The lowest energy per electron in the attractive Hubbard model on the diamond lattice

Spin-½ electrons move on an infinite three-dimensional lattice with sites A and B in each cell. Each cell's bonds, with the far end's cell offset in brackets, are A–B, B–A(1,0,0), B–A(0,1,0), B–A(0,0,1). Each site has four bonds.

  H = −Σ_bonds t T_ij + Σ_sites U d_i,

with T_ij = Σ_σ (c†_iσ c_jσ + h.c.), n_i = n_i↑ + n_i↓ and d_i = n_i↑ n_i↓. Here t = 1 and U = −4. What is the least x = x_c for which H + xN ≥ 0 at every electron number N? Then −x_c is the infimum of the energy per electron.

Bounds are rounded outwards (lower ones down, upper ones up), and Lanczos's values of Δ up. Percentages come from the printed bounds.

A lower bound on x_c. A pair of energy Δ shows that x_c ≥ −Δ/2. At wave vector k the one-electron levels solve ε² − 4 − 2 cos k₁ − 2 cos k₂ − 2 cos k₃ − 2 cos(k₁ − k₃) − 2 cos(k₁ − k₂) − 2 cos(k₂ − k₃) = 0. Apply c†_A↑ c†_A↓ + c†_B↑ c†_B↓, summed over the cells R with phase exp(ik·R) at k = (0, 0, 0), to the empty lattice. Lanczos's recursion from this state has the diagonal elements −4, 0, 0, 0, 0 and squared couplings 16, 12, 20, 13.6. Two vectors give Δ = −2 − √(4 + 16) ≤ −6.4721, and further ones −7.0158, −7.3558 and −7.5232.
A larger basis has every configuration, up to translation, that H reaches in a few steps from a pair within one site. With 82 of them, the lowest Δ is about −7.356 at k = (0, 0, 0), −7.062 at (0, 0, π/2), −6.602 at (0, 0, π), −6.950 at (0, π/2, π/2), −5.894 at (0, π, π), −6.869 at (2π/3, 2π/3, 2π/3) and −5.888 at (π, π/2, −π/2). At k = (0, 0, 0) the proved bounds are:
steps | configurations | x_c is at least
1 | 10 | 3.2360
2 | 34 | 3.5079
3 | 82 | 3.6779
4 | 166 | 3.7634
6 | 478 | 3.8603
7 | 726 | 3.8884
One electron at k = (0, 0, 0) has energy at most −4.0000, so x_c ≥ 4, which is better.

An upper bound. Spread the terms of one cell of H + xN over equivalent places in a cluster operator h. The whole is then a positive sum of symmetric copies of h, so if the empty state is lowest in each, it is an exact ground state. The table has the least x for which this was proved, with each type of term's total shared equally and with the shares optimized. All sites are equivalent. Sites are named by position, so B100 is site B of cell (1,0,0).
row | sites | bonds | equal weights | optimized | excess over 4 | seconds
(a) | A000 B000 | 1 | 5.124 | 5.124 | 28% | <0.1
(b) | A000 B000 A001 | 2 | 5.154 | 4.829 | 21% | <0.1
(c) | A000 B000 A001 A010 | 3 | 5.441 | 4.667 | 17% | <0.1
(d) | A000 B000 A001 A010 A100 | 4 | 5.770 | 4.562 | 14% | <0.1
(e) | B000 A001 B001 A010 B010 A011 | 6 | 4.557 | 4.557 | 14% | 0.1
(f) | A000 B000 A001 B001 A010 A100 | 5 | 5.692 | 4.499 | 12% | 0.3
(g) | A001 B001 B010 A011 B100 A101 A110 | 7 | 4.748 | 4.486 | 12% | 0.7
(h) | A001 B001 A002 B010 A011 B011 A101 | 6 | 5.726 | 4.453 | 11% | 0.7
(i) | B000 A001 B001 A010 B010 B100 A101 A110 | 8 | 4.507 | 4.507 | 13% | 2
(j) | A011 B011 A012 A021 B101 B110 A111 B111 | 7 | 5.871 | 4.411 | 10% | 3

Row (a), with sites numbered from 1 as listed, has bonds 12. At x = 5.13, take
  h = −4 T_12 − 8(d_1 + d_2)/2 + 10.26(n_1 + n_2)/2.
With 1, 2, … electrons the lowest levels are all positive: about 1.13, 0.01, 7.39, 12.52. So x_c ≤ 5.13. The table's 5.124 has a separate certificate, not shown, with less rounded coefficients.

Row (b) has bonds 12 23. At x = 4.83, take
  h = −4(T_12 + T_23)/2 − 2.343(d_1 + d_3)/2 − 5.657 d_2 + 4.002(n_1 + n_3)/2 + 5.658 n_2.
The levels are all positive: about 0.46, 0.002, 1.65, 2.65, 8.05, 11.32. So x_c ≤ 4.83. The table's 4.829 has a separate certificate.

Row (d) has bonds 12 23 24 25. At x = 4.57, take
  h = −4(T_12 + T_23 + T_24 + T_25)/4 − 2.877(d_1 + d_3 + d_4 + d_5)/4 − 5.123 d_2 + 4.014(n_1 + n_3 + n_4 + n_5)/4 + 5.126 n_2.
The levels are all positive: about 0.19, 0.007, 0.83, 1.18, 2.02, 2.37, 3.26, 3.57, 8.13, 10.28. So x_c ≤ 4.57. The table's 4.562 has a separate certificate.

Row (f) has bonds 12 23 25 26 34. At x = 4.5, take
  h = −2.656(T_12 + T_25 + T_26)/3 − 1.14 T_23 − 0.204 T_34 − 2.14(d_1 + d_5 + d_6)/3 − 4.741 d_2 − 1.288 d_3 + 0.169 d_4 + 2.721(n_1 + n_5 + n_6)/3 + 4.738 n_2 + 1.494 n_3 + 0.047 n_4.
The levels are all positive: about 0.0001, 0.001, 0.06, 0.25, 0.97, 1.26, 2.01, 2.28, 3.31, 3.73, 7.98, 10.00. So x_c ≤ 4.5. The table's 4.499 has a separate certificate.

Row (j) is best, and equal weights reach only 4.507. Result: 4 ≤ x_c ≤ 4.411. So no larger complex can lie more than 0.411 per electron below the best of the trial states. The upper bound comes from row (j), by a separate certificate that is not shown.